The scattering parameter of the Yukawa potential in the d wave, bounded by its Born series

In the continuum in three dimensions, H = −∇² + g v(r) (ħ = 1, mass ½), with v(r) = e^(−r)/r. At zero energy and ℓ = 2 the radial function R approaches r² − a/r³. How tightly do N Born terms confine a at g = 250 and g = −20, and what changes with ℓ = 3?

Bounds are rounded outwards (lower ones down, upper ones up), as is the limit on the eigenvalues x, but coefficients in formulas go to the nearest. Percentages, except shares of μ, come from the printed numbers.

In the Born series a = m₀g − m₁g² + m₂g³ − …, each order inserts v and the zero-energy Green function min(r, s)²/(5 max(r, s)³) once more. Piecewise Taylor polynomials enclose these nested integrals in 0.9 s:

m₀ = ∫ r⁶ v dr/5 = 24
m₁ ≈ 0.1500000, m₂ ≈ 0.003096170, m₃ ≈ 0.00009555112, m₄ ≈ 3.526974×10⁻⁶, m₅ ≈ 1.425744×10⁻⁷, m₆ ≈ 6.057351×10⁻⁹

These are moments of a positive measure μ on the eigenvalues x of the Birman–Schwinger kernel K = √v (−∇²)⁻¹ √v, and a = ∫ g dμ/(1 + gx). Here Tr K = 1/5 = 0.2 and Tr K⁵ ≈ 2.2355×10⁻⁷, which exceeds each x⁵, so 0 < x < 1/21. For g > −21, Jensen's inequality for dμ shows that 24.0000g/(1 + 0.00625000g) is below a for repulsion and above it for attraction. For x dμ it gives a ≤ 24.0000g − 0.150000g²/(1 + 0.0206411g). For (1 − 21x)dμ, whose mean is (m₁ − 21m₂)/(m₀ − 21m₁) ≈ 0.00407580, it gives a ≥ 22.8016g/(1 + 0.00407580g) + 1.19837g/(1 + g/21). With m₀m₂ − m₁² ≈ 0.051808, m₀m₃ − m₁m₂ ≈ 0.0018288 and m₁m₃ − m₂² ≈ 4.7464×10⁻⁶, the two-point Gauss rule sharpens the first formula to (24.0000g + 0.697189g²)/(1 + 0.0352995g + 0.0000916150g²). Decimals are shown rounded, while these formulas, the Born sums and the bounds use unrounded ones. The tables use such rules for N moments, fixing nodes at the ends of the range as needed (Radau, Lobatto), and gaps are relative to a as found by direct integration.

At g = 250 the series diverges, its radius being below m₀/m₁ ≈ 160.0:
N | Born sum | lower | upper | gap
1 | 6000 | 464 | 6000 | 151%
2 | −3375 | 2341 | 5274 | 80%
3 | 45000 | 2846 | 4479 | 45%
4 | −328200 | 3187 | 4109 | 25%
5 | 3116000 | 3416 | 3934 | 14%
6 | −3.169×10⁷ | 3514 | 3805 | 7.9%
7 | 3.380×10⁸ | 3575 | 3740 | 4.5%
Direct integration (uncertified) gives 3661, so the lower bound has 51% of the slack at N = 4.

At g = −20 the sector has no bound state, since 20 < 21:
N | Born sum | lower | upper | gap
1 | −480.0 | −10080 | −480 | 1410%
2 | −540.0 | −1741 | −548 | 175%
3 | −564.8 | −1000 | −582 | 61%
4 | −580.1 | −826 | −608 | 32%
5 | −591.3 | −768 | −633 | 20%
6 | −600.5 | −743 | −656 | 13%
7 | −608.2 | −728 | −672.2 | 8.2%
Direct integration (uncertified) gives −682.2, so the four-term sum misses by 15% and the Gauss rule by 11%.

With ℓ = 3, R approaches r³ − a/r⁴:
m₀ = ∫ r⁸ v dr/7 = 720
m₁ ≈ 0.8035714, m₂ ≈ 0.005205994, m₃ ≈ 0.00006302549
Now Tr K = 1/7 ≈ 0.14286 and Tr K³ ≈ 0.000025599, so 0 < x < 1/33. For g > −33, 714.977g/(1 + 0.000911016g) + 5.02312g/(1 + g/33) ≤ a ≤ 720.000g − 0.803571g²/(1 + 0.00647857g). At g = 250 that is 145732 ≤ a ≤ 160829, around the integrated 154960, a gap of 9.7% instead of 45%. The Gauss rule (720.000g + 8.75631g²)/(1 + 0.0132776g + 7.58821×10⁻⁶ g²) gives a ≥ 151714. Numerically, the largest x is 1/40.14 instead of 1/21.89, and its share of μ 0.17% instead of 2.5%.

Where the rounded working above lands on a short decimal, the bound is taken one unit further out, to allow for the digits not shown.